Diamagnetism and the Landau bound combined

(a) A particle in the plane has H = Π² + V, where Π = p − A and ħ = 2m = 1. The field curl A is B = 9r/2 + 1, and V = 2r⁴. Enclose its lowest energy E₀ over all angular momenta.
(b) As in (a), with B = 9r/2 + 4.
(c) As in (a), with B = 9r/2 + 8.

Bounds are rounded outwards (lower ones down, upper ones up). Gaps and percentages come from the rounded numbers as printed.

(a) As [Π₁, Π₂] = iB, Π² − B is a square. By the diamagnetic inequality also Π² ≥ div W − W² for any radial field W, with div W = W′ + W/r. Mixing them in shares θ and 1 − θ gives H ≥ U = V + θB + (1 − θ)(div W − W²).

θ = 1 has U = 2r⁴ + 9r/2 + 1, and so E₀ ≥ 1.

θ = 0 with W = r²/3 + 4r/3 has
  U = 2r⁴ + (−r⁴/9 − 8r³/9 − 16r²/9 + r + 8/3) = 17r⁴/9 − 8r³/9 − 16r²/9 + r + 8/3
  U − 21/8 = 17r⁴/9 − 8r³/9 − 16r²/9 + r + 1/24 = (r − 3/4)²(17r²/9 + 35r/18 + 2/27) + r²/432 + 5r/288 ≥ 0
so E₀ ≥ 21/8 = 2.625.

θ = 2/3 with W = 3r + 1/4 has
  U = 2r⁴ + (2/3)(9r/2 + 1) + (1/3)(−9r² − 3r/2 + 95/16 + 1/(4r)) = 2r⁴ − 3r² + 5r/2 + 127/48 + 1/(12r)
  r(U − 17/5) = 2r⁵ − 3r³ + 5r²/2 − 181r/240 + 1/12 = (r − 1/3)²[(r − 1/2)²(2r + 3) + r²/3 + r/6] + 5r²/108 + 11r/2160 ≥ 0
so E₀ ≥ 17/5 = 3.4.

Upper bound. Take A azimuthal, of size 3r²/2 + r/2. Radial states see the potential 17r⁴/4 + 3r³/2 + r²/4. The state ψ = e^(−a²r²/2) has ⟨rⁿ⁺²⟩/⟨rⁿ⟩ = (n + 2)/(2a²) and ⟨r⟩ = √π/(2a), and kinetic energy a². So ⟨H⟩ = a² + 17/(2a⁴) + 9√π/(8a³) + 1/(4a²), which has a minimum near a = 1.68, and a = 5/3 gives E₀ ≤ 25/9 + 1377/1250 + 243√π/1000 + 9/100 < 4.401.

So 3.400 ≤ E₀ ≤ 4.401, a gap of 26% of ⟨Π²⟩ (3.86). Numerically (uncertified) E₀ ≈ 4.3490. On the same scale the lower bounds 1.000, 2.625 and 3.400 miss it by 87%, 45% and 25%, and the upper by 1.3%.

(b) θ = 1 has U = 2r⁴ + 9r/2 + 4, and so E₀ ≥ 4.

θ = 0 with W = r²/2 + 3r/2 has
  U = 2r⁴ + (−r⁴/4 − 3r³/2 − 9r²/4 + 3r/2 + 3) = 7r⁴/4 − 3r³/2 − 9r²/4 + 3r/2 + 3
  U − 9/4 = 7r⁴/4 − 3r³/2 − 9r²/4 + 3r/2 + 3/4 = r(r − 7/6)²(7r/4 + 31/12) + (67/48)(r − 13/18)² + 341/15552 ≥ 0
so E₀ ≥ 9/4 = 2.25.

θ = 3/4 with W = 4r + 1/4 has
  U = 2r⁴ + (3/4)(9r/2 + 4) + (1/4)(−16r² − 2r + 127/16 + 1/(4r)) = 2r⁴ − 4r² + 23r/8 + 319/64 + 1/(16r)
  r(U − 2143/384) = 2r⁵ − 4r³ + 23r²/8 − 229r/384 + 1/16 = (r − 3/4)²[(225/76)(r − 19/180)² + 2r³ + 3r²/76] + (125/576)(r − 9/20)² ≥ 0
so E₀ ≥ 2143/384 > 5.58.

Upper bound. Take A azimuthal, of size 3r²/2 + 2r. Radial states see the potential 17r⁴/4 + 6r³ + 4r². The state ψ = e^(−a²r²/2) has ⟨rⁿ⁺²⟩/⟨rⁿ⟩ = (n + 2)/(2a²) and ⟨r⟩ = √π/(2a), and kinetic energy a². So ⟨H⟩ = a² + 17/(2a⁴) + 9√π/(2a³) + 4/a², which has a minimum near a = 1.95, and a = 2 gives E₀ ≤ 4 + 17/32 + 9√π/16 + 1 = 177/32 + 9√π/16 < 6.53.

So 5.58 ≤ E₀ ≤ 6.53, a gap of 15% of ⟨Π²⟩ (6.22). Numerically (uncertified) E₀ ≈ 6.491. On the same scale the lower bounds 4.00, 2.25 and 5.58 miss it by 40%, 68% and 15%, and the upper by 0.63%.

(c) θ = 1 has U = 2r⁴ + 9r/2 + 8, and so E₀ ≥ 8.

θ = 0 with W = r²/2 + 3r/2 has
  U = 2r⁴ + (−r⁴/4 − 3r³/2 − 9r²/4 + 3r/2 + 3) = 7r⁴/4 − 3r³/2 − 9r²/4 + 3r/2 + 3
  U − 9/4 = 7r⁴/4 − 3r³/2 − 9r²/4 + 3r/2 + 3/4 = r(r − 7/6)²(7r/4 + 31/12) + (67/48)(r − 13/18)² + 341/15552 ≥ 0
so E₀ ≥ 9/4 = 2.25.

θ = 9/10 with W = 13r/2 + 1/2 has
  U = 2r⁴ + (9/10)(9r/2 + 8) + (1/10)(−169r²/4 − 13r/2 + 51/4 + 1/(2r)) = 2r⁴ − 169r²/40 + 17r/5 + 339/40 + 1/(20r)
  r(U − 55/6) = 2r⁵ − 169r³/40 + 17r²/5 − 83r/120 + 1/20 = (r − 3/4)²[(4489/1620)(r − 12/67)² + 2r³ + 371r²/1620] + 77r³/540 + 97r²/720 ≥ 0
so E₀ ≥ 55/6 > 9.166.

Upper bound. Take A azimuthal, of size 3r²/2 + 4r. Radial states see the potential 17r⁴/4 + 12r³ + 16r². The state ψ = e^(−a²r²/2) has ⟨rⁿ⁺²⟩/⟨rⁿ⟩ = (n + 2)/(2a²) and ⟨r⟩ = √π/(2a), and kinetic energy a². So ⟨H⟩ = a² + 17/(2a⁴) + 9√π/a³ + 16/a², which has a minimum near a = 2.33, and a = 7/3 gives E₀ ≤ 49/9 + 1377/4802 + 243√π/343 + 144/49 < 9.926.

So 9.166 ≤ E₀ ≤ 9.926, a gap of 7.8% of ⟨Π²⟩ (9.78). Numerically (uncertified) E₀ ≈ 9.9134. On the same scale the lower bounds 8.000, 2.250 and 9.166 miss it by 20%, 78% and 7.6%, and the upper by 0.13%.